Is there a bond in the 5gσ state of OH⁸⁺?

An electron in ℝ³ has H = −½Δ − 8/r_A − 1/r_B in atomic units, with A and B fixed R apart. In ξ = (r_A+r_B)/R and η = (r_B−r_A)/R, the level that becomes 5g in the united atom, 5gσ, has axial angular momentum m = 0, no node in ξ and 4 nodes in η. With its energy E(R), does W = E + 8/R have a well, or dip under its limit at infinite R?

Bounds are rounded outwards (lower ones down, upper ones up), with distances after "good to" rounded up. The percentage and the limit on t come from the printed numbers, and are rounded down.

1sσ, 2pσ, 3dσ, 4fσ and 5gσ never cross, so at large R they end at −32 (n = 1 on A), −8 (n = 2 on A), −32/9 (n = 3 on A), −2 (n = 4 on A) and −32/25 (n = 5 on A), 5gσ with parabolic numbers n₁ = 0, n₂ = 4. There W ≈ −32/25 + 7/R − 15/(4R²) − 225/(16R³) (uncertified), which repels at long range through the charges 1 and 7 of the fragments.

With E = −2p²/R², 2r_Ar_B(H−E) is the sum of X = −∂(ξ²−1)∂ + p²(ξ²−1) − 9Rξ on ξ > 1 and Y = −∂(1−η²)∂ + p²(1−η²) − 7Rη on |η| < 1. X's lowest eigenvalue α and Y's fifth β grow with p and cancel at the level, so 5gσ lies above a trial energy exactly when α + β > 0 there. On Laguerre and Legendre series, X and Y are diagonal plus a sum of squares. Dropping the squares beyond a cut gives exact floors under α and β, and zeroing the coefficients beyond it gives ceilings. At R = 4.1, cuts at N Laguerre and L Legendre terms give:
N | L | W ≥ | W ≤ | above −32/25?
2 | 6 | −2.21 | 0.38 | undecided
2 | 8 | −0.27 | 0.02 | yes
3 | 10 | −0.08 | −0.05 | yes
3 | 12 | −0.06 | −0.05 | yes

By the virial theorem the product RE falls as R grows, with slope −⟨−½Δ⟩. So a floor under E at R keeps W ≥ −32/25 inwards as far as (RE + 8)/(−32/25). From R = 50:
E(50) ≥ −1.31, so RW ≥ 50×(−1.31) + 8 = −57.5, good to 45.
E(45) ≥ −1.31, so RW ≥ 45×(−1.31) + 8 = −50.95, good to 39.9.
E(39.9) ≥ −1.31, so RW ≥ 39.9×(−1.31) + 8 = −44.269, good to 34.6.
E(34.6) ≥ −1.32, so RW ≥ 34.6×(−1.32) + 8 = −37.672, good to 29.5.
E(29.5) ≥ −1.32, so RW ≥ 29.5×(−1.32) + 8 = −30.94, good to 24.2.
E(24.2) ≥ −1.33, so RW ≥ 24.2×(−1.33) + 8 = −24.186, good to 18.9.
E(18.9) ≥ −1.35, so RW ≥ 18.9×(−1.35) + 8 = −17.515, good to 13.7.
E(13.7) ≥ −1.39, so RW ≥ 13.7×(−1.39) + 8 = −11.043, good to 8.7.
E(8.7) ≥ −1.51, so RW ≥ 8.7×(−1.51) + 8 = −5.137, good to 4.1.
E(4.1) ≥ −2.01, so RW ≥ 4.1×(−2.01) + 8 = −0.241, good to 0.2.
E(0.2) ≥ −1.63, so RW ≥ 0.2×(−1.63) + 8 = 7.674, which isn't negative.
These 11 steps (0.1 s) prove W ≥ −32/25 for all R ≤ 50. They exclude neither a well above −32/25 nor one beyond 50. The 7/R alone would allow steps of 7/(32/25) ≈ 5.47; the first is 5, and the shortest but the last 3.9.

At R = 4.1, E ≤ −2.009 lies at least 0.729 under −32/25, which is at least 37.3% of the repulsion 8/4.1. Multiplying both charges by t and dividing R by t multiplies E by t² and the repulsion by t³, so 5gσ would dip under its limit for t < 0.373.